A sum of squares for a cluster–Ising model on an infinite chain of period three

Each site has a spin ½ with Pauli matrices X, Y, Z, and a string is a product of these. H is the sum of h over all shifts of the site numbers by multiples of 3. Enclose the ground-state energy per cell, e₀, for
  (a) h = −3Z₃X₄Z₅ − Z₁X₂Z₃ − Z₂X₃Z₄ + 3X₁X₂ + 4X₂X₃ + 4X₃X₄
  (b) h = −2Z₃X₄Z₅ − 2Z₁X₂Z₃ − Z₂X₃Z₄ + 3Z₁Z₂ + 4Z₂Z₃ + 3Z₃Z₄

Bounds are rounded outwards (lower ones down, upper ones up). Unless stated otherwise, percentages come from the rounded numbers as printed.

(a) Giving each term its own lowest eigenvalue, e₀ ≥ −16. The aim is to write the energy as a constant plus squares A†A, whose means cannot be negative. H is unchanged by shifts. Average the ground state over them, and write ≃ between operators that then have equal means. In A†A, two strings with real coefficients leave a cross term only if they commute, and a relative factor i reverses that. Take
  A₁ = 5 − 2Z₃X₄Z₅ + 3X₄X₅ + 2X₅X₆
    A₁² = 42 − 20Z₃X₄Z₅ + 30X₄X₅ + 20X₅X₆ + 12X₄X₆ ≃ 42 − 20Z₃X₄Z₅ + 30X₁X₂ + 20X₂X₃ + 12X₁X₃
  A₂ = 5 − 5X₄X₆ − Z₁Y₂Y₃Z₄ − Z₂Y₃Y₄Z₅
    A₂² = 52 − 50X₄X₆ − 10Z₁Y₂Y₃Z₄ − 10Z₂Y₃Y₄Z₅ + 2Z₁X₂X₄Z₅ ≃ 52 − 50X₁X₃ − 10Z₁Y₂Y₃Z₄ − 10Z₂Y₃Y₄Z₅ + 2Z₁X₂X₄Z₅
  A₃ = 6Z₃ + 2iX₂Y₃ + 4iY₃X₄ − iZ₂Y₃Z₄ − Z₁X₂ − X₄Z₅
    A₃†A₃ = 59 + 24X₂X₃ + 48X₃X₄ − 12Z₂X₃Z₄ − 12Z₁X₂Z₃ − 12Z₃X₄Z₅ + 16X₂X₄ + 2Z₁Y₂Y₃Z₄ + 2Z₂Y₃Y₄Z₅ + 2Z₁X₂X₄Z₅
Let W = 6A₁² + A₂² + 5A₃†A₃, and compare it with the energy term by term:
operator | coefficient in W | in 60h
Z₃X₄Z₅ | 6·(−20) + 5·(−12) = −180 | −180
Z₁X₂Z₃ | 5·(−12) = −60 | −60
Z₂X₃Z₄ | 5·(−12) = −60 | −60
X₁X₂ | 6·30 = 180 | 180
X₂X₃ | 6·20 + 5·24 = 240 | 240
X₃X₄ | 5·48 = 240 | 240
X₁X₃ | 6·12 − 50 = 22 | 0
Z₁Y₂Y₃Z₄ | −10 + 5·2 = 0 | 0
Z₂Y₃Y₄Z₅ | −10 + 5·2 = 0 | 0
Z₁X₂X₄Z₅ | 2 + 5·2 = 12 | 0
X₂X₄ | 5·16 = 80 | 0
1 | 6·42 + 52 + 5·59 = 599 | 0
So 60h ≃ W − 599 − 22X₁X₃ − 12Z₁X₂X₄Z₅ − 80X₂X₄. As ⟨W⟩ ≥ 0 and no string's mean exceeds 1 in size, e₀ ≥ (−599 − 22 − 12 − 80)/60 = −713/60 ≥ −11.8834.

For an upper bound, start from the uniform mixture with X₁X₂ = X₂X₃ = X₃X₄ = −1, repeated every three sites. With c = cos θ and s = sin θ, U = exp(iθG/2) has U†PU = cP + i·sPG if P anticommutes with G. Apply U, with all its repeats, for
  G = Z₃Y₅, c₁ = 40/41, s₁ = −9/41
Only products of the fixed strings have nonzero means in the starting state, so ⟨Z₃X₄Z₅⟩ = −s₁ = 9/41, ⟨Z₁X₂Z₃⟩ = ⟨Z₂X₃Z₄⟩ = 0, ⟨X₁X₂⟩ = ⟨X₃X₄⟩ = −c₁ = −40/41, ⟨X₂X₃⟩ = −c₁² = −1600/1681. This gives ⟨h⟩ = −3·(9/41) + 3·(−40/41) + 4·(−1600/1681) + 4·(−40/41) ≤ −11.2950.

Hence −11.8834 ≤ e₀ ≤ −11.2950, a gap of 5.2% of the trial energy's depth below the spectrum's mean (at 0). A ring of 12 sites gives −11.375 (uncertified). Of the unrounded lower bound's slack in that ring, in shares rounded to add up, the squares in turn hold 28%, 9%, 16%, and the leftover terms 47%.

(b) Term by term, e₀ ≥ −15. Average as before. Take
  A₁ = 6Z₂X₃Z₄ − 3iZ₂Y₃ + 3Z₂X₃Z₅ − 2Z₂Y₃Y₄Z₅ − Z₂X₃X₅Z₆
    A₁†A₁ = 59 + 36Z₃Z₄ + 36Z₄Z₅ − 24Z₃X₄Z₅ − 12Z₄X₅Z₆ + 18Z₃Z₅ − 6Z₃X₅Z₆ + 4Z₃Y₄Y₅Z₆ ≃ 59 + 36Z₃Z₄ + 36Z₁Z₂ − 24Z₃X₄Z₅ − 12Z₁X₂Z₃ + 18Z₃Z₅ − 6Z₃X₅Z₆ + 4Z₃Y₄Y₅Z₆
  A₂ = 4 − Z₁X₂Z₃ − Z₂X₃Z₄ + 4Z₂Z₃
    A₂² = 34 − 8Z₁X₂Z₃ − 8Z₂X₃Z₄ + 32Z₂Z₃ + 2Z₁Y₂Y₃Z₄
  A₃ = 6 − 6Z₃Z₅ + 2Z₃X₅Z₆ − Z₁Y₂Y₃Z₄ − Z₃Y₄Y₅Z₆
    A₃² = 78 − 72Z₃Z₅ + 24Z₃X₅Z₆ − 12Z₁Y₂Y₃Z₄ − 12Z₃Y₄Y₅Z₆ + 2Z₁Y₂X₃X₄Y₅Z₆
Let W = 4A₁†A₁ + 6A₂² + A₃²:
operator | in W | in 48h
Z₃X₄Z₅ | 4·(−24) = −96 | −96
Z₁X₂Z₃ | 4·(−12) + 6·(−8) = −96 | −96
Z₂X₃Z₄ | 6·(−8) = −48 | −48
Z₁Z₂ | 4·36 = 144 | 144
Z₂Z₃ | 6·32 = 192 | 192
Z₃Z₄ | 4·36 = 144 | 144
Z₃Z₅ | 4·18 − 72 = 0 | 0
Z₃X₅Z₆ | 4·(−6) + 24 = 0 | 0
Z₃Y₄Y₅Z₆ | 4·4 − 12 = 4 | 0
Z₁Y₂Y₃Z₄ | 6·2 − 12 = 0 | 0
Z₁Y₂X₃X₄Y₅Z₆ | 2 | 0
1 | 4·59 + 6·34 + 78 = 518 | 0
So 48h ≃ W − 518 − 4Z₃Y₄Y₅Z₆ − 2Z₁Y₂X₃X₄Y₅Z₆. Thus e₀ ≥ (−518 − 4 − 2)/48 = −131/12 ≥ −10.9167.

For an upper bound, start from the uniform mixture with Z₁Z₂ = Z₂Z₃ = Z₃Z₄ = −1, repeated every three sites. Apply U, with all its repeats, in turn for
  G = Z₃Y₄, c₁ = 24/25, s₁ = 7/25
  G = Z₁Y₂, c₂ = 24/25, s₂ = 7/25
Then ⟨Z₃X₄Z₅⟩ = s₁ = 7/25, ⟨Z₁X₂Z₃⟩ = s₂ = 7/25, ⟨Z₂X₃Z₄⟩ = 0, ⟨Z₁Z₂⟩ = −c₁c₂ = −576/625, ⟨Z₂Z₃⟩ = −c₂ = −24/25, ⟨Z₃Z₄⟩ = −c₁ = −24/25. This gives ⟨h⟩ = −2·(7/25) − 2·(7/25) + 3·(−576/625) + 4·(−24/25) + 3·(−24/25) = −10.6048.

Hence −10.9167 ≤ e₀ ≤ −10.6048, a gap of 2.9% of the trial energy's depth below the spectrum's mean (at 0). A ring of 12 sites gives −10.695. The squares hold 18%, 18%, 13%, and the leftover terms 51%.